Necessary and sufficient conditions for the finite-range well (1 − r²)³ to bind

In the continuum in three dimensions, H = −∇² − g v(r) (ħ = 1, mass ½), with v(r) = (1 − r²)³ for r < 1 and v = 0 beyond. For angular momenta ℓ = 0, 1, 3, 4, 6, 7 and 15, bound the coupling at which the first bound state appears.

Bounds and their coefficients are rounded outwards (lower bounds down, sufficient couplings up). The table of lower bounds and the errors come from the printed numbers.

With t = ln r and λ = ℓ + ½, a sector binds exactly when some w(t), which stands for √r times the radial function, has ∫(w′² + λ²w²) dt < g∫q w² dt, where q = r²v. Hölder's inequality and the sharp Sobolev inequality on the line then require g^p I(p) ≥ C(2λ)^(2p−1), with I(p) = ∫q^p dt and C = p^p Γ(p)²/((p − 1)^(p−1) Γ(2p)) (Glaser–Martin–Grosse–Thirring). p = 1 is Bargmann's condition.

I(1) = ∫₀¹ [r − 3r³ + 3r⁵ − r⁷] dr = 1/2 − 3/4 + 1/2 − 1/8 = 1/8 = 0.125, so g ≥ 16λ
I(5/4) ≈ 0.0626407, so g ≥ 23.652λ^(6/5)
I(3/2) ≈ 0.0322136, so g ≥ 25.224λ^(4/3)
I(2) = ∫₀¹ [r³ − 6r⁵ + 15r⁷ − 20r⁹ + 15r¹¹ − 6r¹³ + r¹⁵] dr = 1/4 − 1 + 15/8 − 2 + 5/4 − 3/7 + 1/16 = 1/112 ≈ 0.00892857, so g ≥ 24.440λ^(3/2)
I(3) = ∫₀¹ [r⁵ − 9r⁷ + 36r⁹ − 84r¹¹ + 126r¹³ − 126r¹⁵ + 84r¹⁷ − 36r¹⁹ + 9r²¹ − r²³] dr = 1/6 − 9/8 + 18/5 − 7 + 9 − 63/8 + 14/3 − 9/5 + 9/22 − 1/24 = 1/1320 ≈ 0.000757576, so g ≥ 21.182λ^(5/3)
I(4) = ∫₀¹ [r⁷ − 12r⁹ + 66r¹¹ − 220r¹³ + 495r¹⁵ − 792r¹⁷ + 924r¹⁹ − 792r²¹ + 495r²³ − 220r²⁵ + 66r²⁷ − 12r²⁹ + r³¹] dr = 1/8 − 6/5 + 11/2 − 110/7 + 495/16 − 44 + 231/5 − 36 + 165/8 − 110/13 + 33/14 − 2/5 + 1/32 = 1/14560 ≈ 0.0000686813, so g ≥ 18.848λ^(7/4)
I(6) = 1/1615152 ≈ 6.19137×10⁻⁷, so g ≥ 16.160λ^(11/6)
p → ∞ is Hardy's bound. q peaks at r ≈ 0.500, where dq/dr = 2r − 12r³ + 18r⁵ − 8r⁷ vanishes, and q ≤ 0.10546875 gives g ≥ 256λ²/27.

The resulting lower bounds on g are:
ℓ | p = 1 | 5/4 | 3/2 | 2 | 3 | 4 | 6 | ∞
0 | 8.00 | 10.29 | 10.01 | 8.64 | 6.67 | 5.60 | 4.53 | 2.37
1 | 24.0 | 38.4 | 43.3 | 44.89 | 41.6 | 38.3 | 33.9 | 21.3
3 | 56.0 | 106 | 134 | 160 | 170.9 | 168.8 | 160 | 116
4 | 72.0 | 143 | 187 | 233 | 259.8 | 262.0 | 254.6 | 192
6 | 104 | 223 | 305 | 405 | 479 | 498.7 | 499.7 | 400
7 | 120 | 265 | 370 | 501 | 608 | 640 | 649.7 | 533
15 | 248 | 634 | 974 | 1491 | 2041 | 2282 | 2458 | 2277

As v never rises, the s wave also needs √g ∫√v dr ≥ π/2 (Calogero–Cohn), and ∫√v dr ≈ 0.589049 gives g ≥ 7.1. Martin's s-wave condition is g² ∫v dr ∫r²v dr ≥ 1. Here ∫v dr = 1 − 1 + 3/5 − 1/7 = 16/35 ≈ 0.457143 and ∫r²v dr = 1/3 − 3/5 + 3/7 − 1/9 = 16/315 ≈ 0.0507937, so g ≥ 6.5.

Any trial w gives a sufficient coupling, the left side's integral over the right's. Calogero's has a kink at r = R, and the Sobolev optimizers are smooth.
ℓ = 0: √min(r/R, R/r) with R = 0.43 gives 1/0.085933, or 11.7. √sech(ln(r/0.39)) gives (3π/8)/0.110705, or 10.65.
ℓ = 1: min(r/R, R/r)^(3/2) with R = 0.45 gives 3/0.051492, or 58.3. sech(3 ln(r/0.42)/2) gives 4/0.0869774, or 45.99.
ℓ = 3: min(r/R, R/r)^(7/2) with R = 0.48 gives 7/0.027476, or 255. sech²(7 ln(r/0.45)/4) gives (56/5)/0.0646596, or 173.22.
ℓ = 4: min(r/R, R/r)^(9/2) with R = 0.49 gives 9/0.022070, or 408. sech³(3 ln(r/0.45)/2) gives (576/35)/0.0619707, or 265.6.
ℓ = 6: min(r/R, R/r)^(13/2) with R = 0.49 gives 13/0.015741, or 826. sech³(13 ln(r/0.47)/6) gives (832/35)/0.0468871, or 507.0.
ℓ = 7: min(r/R, R/r)^(15/2) with R = 0.49 gives 15/0.013740, or 1092. sech⁵(3 ln(r/0.47)/2) gives (2560/77)/0.0507932, or 654.6.
ℓ = 15: min(r/R, R/r)^(31/2) with R = 0.49 gives 31/0.0067620, or 4585. sech⁸(31 ln(r/0.49)/16) gives (1015808/12155)/0.03309751, or 2525.0.

A validated node count gives the true thresholds, and relative errors are measured from the middle of its interval. The table has them for the better upper bound and for the best finite p above. Its last columns share out the latter's loss, unless that is negligible, between the two inequalities, in the true state (uncertified).
ℓ | between | upper bound's error | p | its error | Hölder's share | Sobolev's
0 | 10.474 and 10.475 | 1.7% | 5/4 | 1.8% | 82% | 18%
1 | 45.752 and 45.753 | 0.52% | 2 | 1.9% | 81% | 19%
3 | 172.658 and 172.659 | 0.33% | 3 | 1.0% | 77% | 23%
4 | 264.32 and 264.33 | 0.48% | 4 | 0.88% | 69% | 31%
6 | 504.27 and 504.28 | 0.54% | 6 | 0.91% | 59% | 41%
7 | 652.61 and 652.62 | 0.30% | 6 | 0.45% | 64% | 36%
15 | 2521.44 and 2521.45 | 0.14% | 6 | 2.5% | 55% | 45%